Cluster expansion of a lattice gas on the centred rectangular lattice: how to share the energy among clusters

The infinite centred rectangular lattice consists of the integer points (x, y) with x + y even, with metric R² = x² + 2y². Each site has an occupation n = 0 or 1, and H = Σ V nᵢnⱼ + Σ W nᵢnⱼnₖ − Σ μ nᵢ, counting each pair once, with couplings labelled by symmetry class. W₁ acts on every image of the triangle (0,0), (2,0), (1,1) (2 per site). W₂ acts on every image of the triangle (0,0), (1,1), (0,2) (2 per site).

class | R² | example | pairs per site
1 | 3 | (0,0) to (1,1) | 2
2 | 4 | (0,0) to (2,0) | 1

Bound the ground-state energy per site, E₀, for (V₁, V₂, W₁, W₂, μ) = (3, 2, −1, 1, 8), (4, 3, −1, −1, 8) and (5, −1, −1, 1, 18).

With spatial averages θ = ⟨n⟩, P = ⟨nᵢnⱼ⟩ and T = ⟨nᵢnⱼnₖ⟩, the energy per site is E = 2V₁P₁ + V₂P₂ + 2W₁T₁ + 2W₂T₂ − μθ. If a cluster's energy ε averages to E over its symmetry images, then E₀ ≥ min ε. Equal shares divide each coefficient by the number of such terms in the cluster. Optimized shares, from a linear program, move weight between terms that are congruent under the lattice's symmetries. Consistent marginals also allow differences of congruent products that are not in H, which average to zero too. Every bound is checked exactly on all states. The clusters need not be nested, and a site's letter also stands for its value.

sites | cluster | terms in θ, P₁, P₂, T₁, T₂ | states up to symmetry
4 | a (1,−1), b (0,0), c (2,0), d (1,1) | 4, 4, 1, 2, 2 | 9
5 | a (0,0), b (2,0), c (1,1), d (0,2), e (2,2) | 5, 4, 2, 2, 2 | 14
7 | a (0,0), b (2,0), c (−1,1), d (1,1), e (3,1), f (0,2), g (2,2) | 7, 8, 4, 6, 4 | 48
10 | a (−2,0), b (0,0), c (2,0), d (−3,1), e (−1,1), f (1,1), g (3,1), k (−2,2), l (0,2), m (2,2) | 10, 12, 7, 10, 6 | 312
12 | a (0,−2), b (2,−2), c (−1,−1), d (1,−1), e (3,−1), f (0,0), g (2,0), k (−1,1), l (1,1), m (3,1), o (0,2), p (2,2) | 12, 16, 7, 12, 12 | 1104

The 4-site cluster can be checked by hand. The table below lists its states up to symmetry, with their sums of the terms in θ, P₁, P₂, T₁, T₂, and their energies.
For (3, 2, −1, 1, 8), equal shares for (θ, P₁, P₂, T₁, T₂) are (−2, 3/2, 2, −1, 1), which gives ε₁ ≥ −4. Adding (1/2)(a + d) − (1/2)(b + c), which averages to 0, gives ε₁′ ≥ −3.
For (4, 3, −1, −1, 8), equal shares are (−2, 2, 3, −1, −1), which gives ε₂ ≥ −4. Adding (2/3)(a + d) − (2/3)(b + c), which averages to 0, gives ε₂′ ≥ −8/3.
For (5, −1, −1, 1, 18), equal shares are (−9/2, 5/2, −1, −1, 1), which gives ε₃ ≥ −21/2. Adding −(1/2)(a + d) + (1/2)(b + c), which averages to 0, gives ε₃′ ≥ −10.

abcd | sums of its terms | 2ε₁ | 2ε₁′ | ε₂ | 3ε₂′ | 2ε₃ | 2ε₃′
0000 | 0, 0, 0, 0, 0 | 0 | 0 | 0 | 0 | 0 | 0
0001 | 1, 0, 0, 0, 0 | −4 | −3 | −2 | −4 | −9 | −10
0010 | 1, 0, 0, 0, 0 | −4 | −5 | −2 | −8 | −9 | −8
0011 | 2, 1, 0, 0, 0 | −5 | −5 | −2 | −6 | −13 | −13
0110 | 2, 0, 1, 0, 0 | −4 | −6 | −1 | −7 | −20 | −18
0111 | 3, 2, 1, 1, 0 | −4 | −5 | 0 | −2 | −21 | −20
1001 | 2, 0, 0, 0, 0 | −8 | −6 | −4 | −8 | −18 | −20
1011 | 3, 2, 0, 0, 1 | −4 | −3 | −3 | −7 | −15 | −16
1111 | 4, 4, 1, 2, 2 | 0 | 0 | −1 | −3 | −18 | −18

For (3, 2, −1, 1, 8), take particles only where x ≡ 0 mod 2 (2-site cell). Its moments (θ, P₁, P₂, T₁, T₂) are (1/2, 0, 1/2, 0, 0), so E₀ ≤ −3. The table gives a lowest state of each cluster under equal shares, and its lower bounds. Gaps, in brackets, are relative to the ordering energy (a uniformly random configuration’s energy minus this one’s), −2 + 3 = 1. Consistent marginals gain nothing over optimized shares on these clusters.

sites | lowest state | equal | optimized
4 | 1001 | −4 (100%) | −3
5 | 11011 | −22/5 (140%) | −3
7 | 1100011 | −25/7 (57%) | −3
10 | 1110000111 | −128/35 (66%) | −3
12 | 110011000111 | −281/84 (35%) | −3

So E₀ = −3. On 4 sites equal shares pick 1001, which, averaged over the cluster's symmetries, gives ⟨b⟩ = 0 but ⟨a⟩ = 1, although these are congruent.

For (4, 3, −1, −1, 8), take particles only where x ≡ 0 mod 3 (3-site cell). Its moments are (1/3, 0, 0, 0, 0), so E₀ ≤ −8/3. Gaps, in brackets, are relative to the ordering energy, −7/4 + 8/3 = 11/12. Consistent marginals gain nothing over optimized shares on these clusters.

sites | lowest state | equal | optimized
4 | 1001 | −4 (145%) | −8/3
5 | 11011 | −17/5 (80%) | −8/3
7 | 0110001 | −24/7 (83%) | −8/3
10 | 0101001010 | −16/5 (58%) | −8/3
12 | 011000110001 | −10/3 (73%) | −8/3

So E₀ = −8/3.

For (5, −1, −1, 1, 18), take vacancies only where y ≡ 0 mod 3 (3-site cell). Its moments are (2/3, 1/3, 2/3, 1/3, 0), so E₀ ≤ −10. Gaps, in brackets, are relative to the ordering energy, −27/4 + 10 = 13/4. Consistent marginals gain nothing over optimized shares on these clusters.

sites | lowest state | equal | optimized
4 | 0111 | −21/2 (15%) | −10
5 | 11011 | −77/5 (166%) | −10
7 | 1100011 | −151/14 (24%) | −10
10 | 1110000111 | −398/35 (42%) | −10
12 | 111110011111 | −83/7 (57%) | −10

So E₀ = −10.

The linear programs for the two largest clusters took 0.1 s on 10 sites and 0.5 s on 12 sites.